Bounds on the magnetization of the Kondo lattice model on the comb at n = 3/4

Spin-½ electrons move on an infinite one-dimensional lattice with sites A and B in each cell. Each site i also has a localized spin ½, labelled i′. Each cell's bonds, with the far end's cell offset in brackets, are of two types:
  α (backbone): A–A(1), with t = 1
  β (teeth): A–B, with t = 0.7
Coordination numbers are 3 for A, and 1 for B.

  H = −Σ_bonds t T_ij + Σ_sites J_K S_i·S_i′,

with T_ij = Σ_σ (c†_iσ c_jσ + h.c.), n_i = n_i↑ + n_i↓ and S_i the spin at i. Here J_K = 4. There are n = 3/4 electrons per site, or 3/2 per cell. Let m be twice the total Sᶻ per site, and e(m) the lowest energy per site at that m. How large can m be in a ground state, with and without a field term −b m?

Bounds are rounded outwards (lower ones down, upper ones up), and the lines' intercepts down. Percentages come from the printed numbers, and the percentage of saturation is rounded up.

Lower bounds come from Anderson's argument. In a symmetry-averaged state equivalent terms have equal means, so one cell of H − μ Σ n_i − 2bSᶻ has the same mean as any cluster operator h with the same total coefficient for each type of term. That mean is at least the lowest level of h over all particle numbers. The coefficients are optimized on the sites A0 B0 A1, and then on A0 A1 B1 A2, there with T_ij and S_i·S_j allowed on further pairs, in 0.6 s a point. Sites are named by position, so B1 is site B of cell 1. Upper bounds are from matrix-product states of bond dimension up to 56. The gap between the two is given relative to the energy 0.302 that the lowest trial state gains over uncorrelated sites, filled at random so as to minimize just the on-site terms. These have energy −2.250.

At m = 1/4, with sites numbered from 1 as listed, the coefficients on three sites, at μ = −1.18 and b = 1.02, round to
  h = −T_13 − 0.7 T_12 + 2.54 S_1·S_1′ + 1.46 S_3·S_3′ + 4 S_2·S_2′ + 0.86 n_1 + 0.32 n_3 + 1.18 n_2 − 1.18 Sᶻ_1 − 0.86 Sᶻ_3 − 1.19 Sᶻ_1′ − 0.85 Sᶻ_3′ − 2.04 Sᶻ_2 − 2.04 Sᶻ_2′.
With 0, 1, 2, … electrons the lowest levels are about −2.04, −3.41, −4.127, −4.129, −3.15, −0.72, 2.68. The proved minimum gives e ≥ [−4.1289 − 1.18 × 1.5 + 1.02 × 0.5]/2 ≥ −2.695. A separate certificate, not shown, has less rounded coefficients, and its own minimum over all particle numbers gives −2.694.

At m = 3/2, the coefficients on three sites, at μ = −1.194 and b = 2.399, round to
  h = −T_13 − 0.7 T_12 + 2.579 S_1·S_1′ + 1.421 S_3·S_3′ + 4 S_2·S_2′ + 0.622 n_1 + 0.572 n_3 + 1.194 n_2 − 3.017 Sᶻ_1 − 1.781 Sᶻ_3 − 3.032 Sᶻ_1′ − 1.766 Sᶻ_3′ − 4.798 Sᶻ_2 − 4.798 Sᶻ_2′.
The levels are about −4.80, −6.17, −6.296, −6.296, −5.02, −3.08, −0.02. The proved minimum gives e ≥ [−6.2963 − 1.194 × 1.5 + 2.399 × 3]/2 ≥ −0.446.

The table's other lower bounds, including all those on 4 sites, come from separate certificates that are not shown. Unless stated otherwise, what follows uses the better lower bound in each row. Full polarization is m = 7/4. Each certificate holds at every m, as a line of slope b below e(m).
m | lower bound, 3 sites | lower bound, 4 sites | upper bound | gap | the better bound's line
0 | −2.701 | −2.607 | −2.551 | 19% | −2.607
1/4 | −2.694 | −2.602 | −2.552 | 17% | −2.805 + 0.811m
3/4 | −2.020 | −1.860 | −1.781 | 26% | −3.262 + 1.869m
1 | −1.558 | −1.378 | −1.301 | 25% | −3.332 + 1.954m
5/4 | −1.043 | −0.889 | −0.819 | 23% | −3.338 + 1.959m
3/2 | −0.446 | −0.342 | −0.279 | 21% | −3.993 + 2.434m
7/4 | 0.194 | 0.292 | 0.347 | 18% | –
At full polarization any large enough b will do, so no line is listed.

Without a field, no line may lie above a trial energy at the ground state's m. Here the state with m = 1/4 reaches −2.552, so m ≤ (−2.552 + 2.805)/0.811 ≤ 0.32. That is 19% of saturation at most. By convexity and spin reversal e(0) is the minimum, so full polarization costs at least 0.292 + 2.552 = 2.844 and at most 0.347 + 2.607 = 2.954 per site. To beat the state with m = 3/2, saturation needs b ≥ (0.292 + 0.279)/0.25 ≥ 2.284.

In a field, m minimizes e − bm. A line a + sm and a trial value Φ of e − bm then require a + (s − b)m ≤ Φ.
  At b = 0.5 the state with m = 1/4 reaches −2.677, so m ≥ (−2.677 + 2.607)/(0 − 0.5) ≥ 0.14 and m ≤ (−2.677 + 2.805)/(0.811 − 0.5) ≤ 0.42.
  At b = 1 the state with m = 1/4 reaches −2.802, so m ≥ (−2.802 + 2.607)/(0 − 1) ≥ 0.19 and m ≤ (−2.802 + 3.262)/(1.869 − 1) ≤ 0.53.
  At b = 1.5 the state with m = 1/4 reaches −2.927, so m ≥ (−2.927 + 2.607)/(0 − 1.5) ≥ 0.21 and m ≤ (−2.927 + 3.332)/(1.954 − 1.5) ≤ 0.90.
  At b = 1.9 the state with m = 3/4 reaches −3.206, so m ≥ (−3.206 + 2.805)/(0.811 − 1.9) ≥ 0.36 and m ≤ (−3.206 + 3.993)/(2.434 − 1.9) ≤ 1.48.

Convexity also brackets the field that holds a given m between chords (lower limits under 0.01 are left out):
  m = 1/4: b ≤ (−1.781 + 2.602)/0.5 ≤ 1.65
  m = 3/4: b ≥ (−1.860 + 2.552)/0.5 ≥ 1.38 and b ≤ (−0.819 + 1.860)/0.5 ≤ 2.09
  m = 1: b ≥ (−1.378 + 1.781)/0.25 ≥ 1.61 and b ≤ (−0.279 + 1.378)/0.5 ≤ 2.20
  m = 5/4: b ≥ (−0.889 + 1.781)/0.5 ≥ 1.78 and b ≤ (−0.279 + 0.889)/0.25 ≤ 2.44
  m = 3/2: b ≥ (−0.342 + 1.781)/0.75 ≥ 1.91 and b ≤ (0.347 + 0.342)/0.25 ≤ 2.76